A Landau-level droplet of ten bosons at L = 44 with Gaussian repulsion: bounds from smaller clusters

Ten bosons in the plane are restricted to one Landau level, with orbitals of angular momentum 0, 1, 2, … and total angular momentum L = 44, which leaves 29,292 states. A pair of relative angular momentum m (even) has the energy V_m = (9/10)^m, as for a Gaussian potential in the lowest level. Bound the least interaction energy E.

Bounds are rounded outwards (lower ones down, upper ones up), the certificate's constant down, and the first term of each S(x) up. Gaps come from the printed numbers.

The energy is Σ V_m n_m, where n_m ≥ 0 is the mean number of pairs with that m, so conditions on the n_m bound it from below. The m of the 45 pairs sum to 10/2 times the part of L that isn't in the centre of mass, so Σ m n_m ≤ 10·44/2 = 220, a mean m ≤ 44/9. The optimum, on the convex hull of V_m, is n₄ = 25 and n₆ = 20, with V₄ = 0.6561 and V₆ ≈ 0.5314, so E ≥ 25·0.6561 + 20·0.5314 → 27.03.

The guiding-centre structure factor at wave number √x is a mean square. Averaged over directions, that says S(x) = 5 exp(x/2) + Σ n_m L_m(x) ≥ 0, with Laguerre's L_m. With the first term rounded up, that optimum has S(0.7) ≈ 7.1 + 25·(−0.5487) + 20·(−0.5265) ≈ −17.1. Imposing it at 19 points up to x = 5 gives 28.25, at n₀ ≈ 10.73, n₄ ≈ 1.66, n₆ ≈ 23.75 and n₈ ≈ 8.86 (rounded afterwards). The rounded certificate is V_m ≥ 0.9151 − 0.056 m + 0.082 L_m(0.6) + 0.0019 L_m(4) for m = 0, 2, …, 44, so E ≥ 45·0.9151 − 0.056·220 − 0.082·6.75 − 0.0019·36.95 ≥ 28.23. The unrounded certificate, which isn't printed, proves the stronger 28.25.

Clusters give another bound. Let e_k(M) be the least energy of k particles with angular momentum M. Any k of the ten have the same energy per pair as the whole, and a mean internal M ≤ 44(k − 1)/9, so the lower convex hull of e_k over all M ≤ 44 bounds that energy. Only M near the mean are listed, but the hull also takes in the others, bounded by diagonalization or by the hull for k − 1.
k = 3, mean M ≤ 88/9: for M = 5 to 14, e₃ ≥ 2.3484, 2.2052, 2.1562, 2.0283, 1.8906, 1.8745, 1.7533, 1.6209, 1.6209, 1.5152. The hull rests on M = 9 and 12, so E ≥ (45/3)·[(20/27)·1.8906 + (7/27)·1.6209] ≥ 27.31.
k = 4, mean M ≤ 44/3: for M = 10 to 19, e₄ ≥ 4.3241, 4.1853, 4.032, 3.9438, 3.8177, 3.6907, 3.5473, 3.4957, 3.3779, 3.2611. The hull rests on M = 12 and 16, so E ≥ (45/6)·[(1/3)·4.032 + (2/3)·3.5473] ≥ 27.81.
k = 5, mean M ≤ 176/9: for M = 15 to 24, e₅ ≥ 6.927, 6.7989, 6.6396, 6.4777, 6.3434, 6.1737, 6.0703, 5.9339, 5.792, 5.6745. The hull rests on M = 15 and 20, so E ≥ (45/10)·[(4/45)·6.927 + (41/45)·6.1737] ≥ 28.08.

From above, the best single configuration, in the orbitals 4⁹ 8¹ (exponents are occupations), has n₀, n₂, …, n₁₄ ≈ 12.02, 5.76, 6.33, 7.47, 11.11, 0.13, 2.18, 0 and, from all its unrounded n_m, E ≤ 30.26. Diagonalization gives 8.39, 5.85, 7.91, 9.64, 8.51, 3.04, 1.48, 0.18 and E ≤ 28.63.
bound | largest matrix | E ≥ | gap/28.63 | time
pairs | 1 | 27.03 | 5.6% | –
pairs and S(x) | 1 | 28.25 | 1.3% | 10 ms
k = 3 | 24 | 27.31 | 4.6% | 20 ms
k = 4 | 150 | 27.81 | 2.9% | 30 ms
k = 5 | 918 | 28.08 | 1.9% | 0.8 s

For L = 41 to 46, the best of these methods, rerun at each L (reaching k = 5, 5, 5, 5, 5 and 4, with clusters capped at 1,600 states), put E in [29.09, 29.48], [28.81, 29.21], [28.53, 28.90], [28.25, 28.63], [27.97, 28.38], [27.71, 28.11].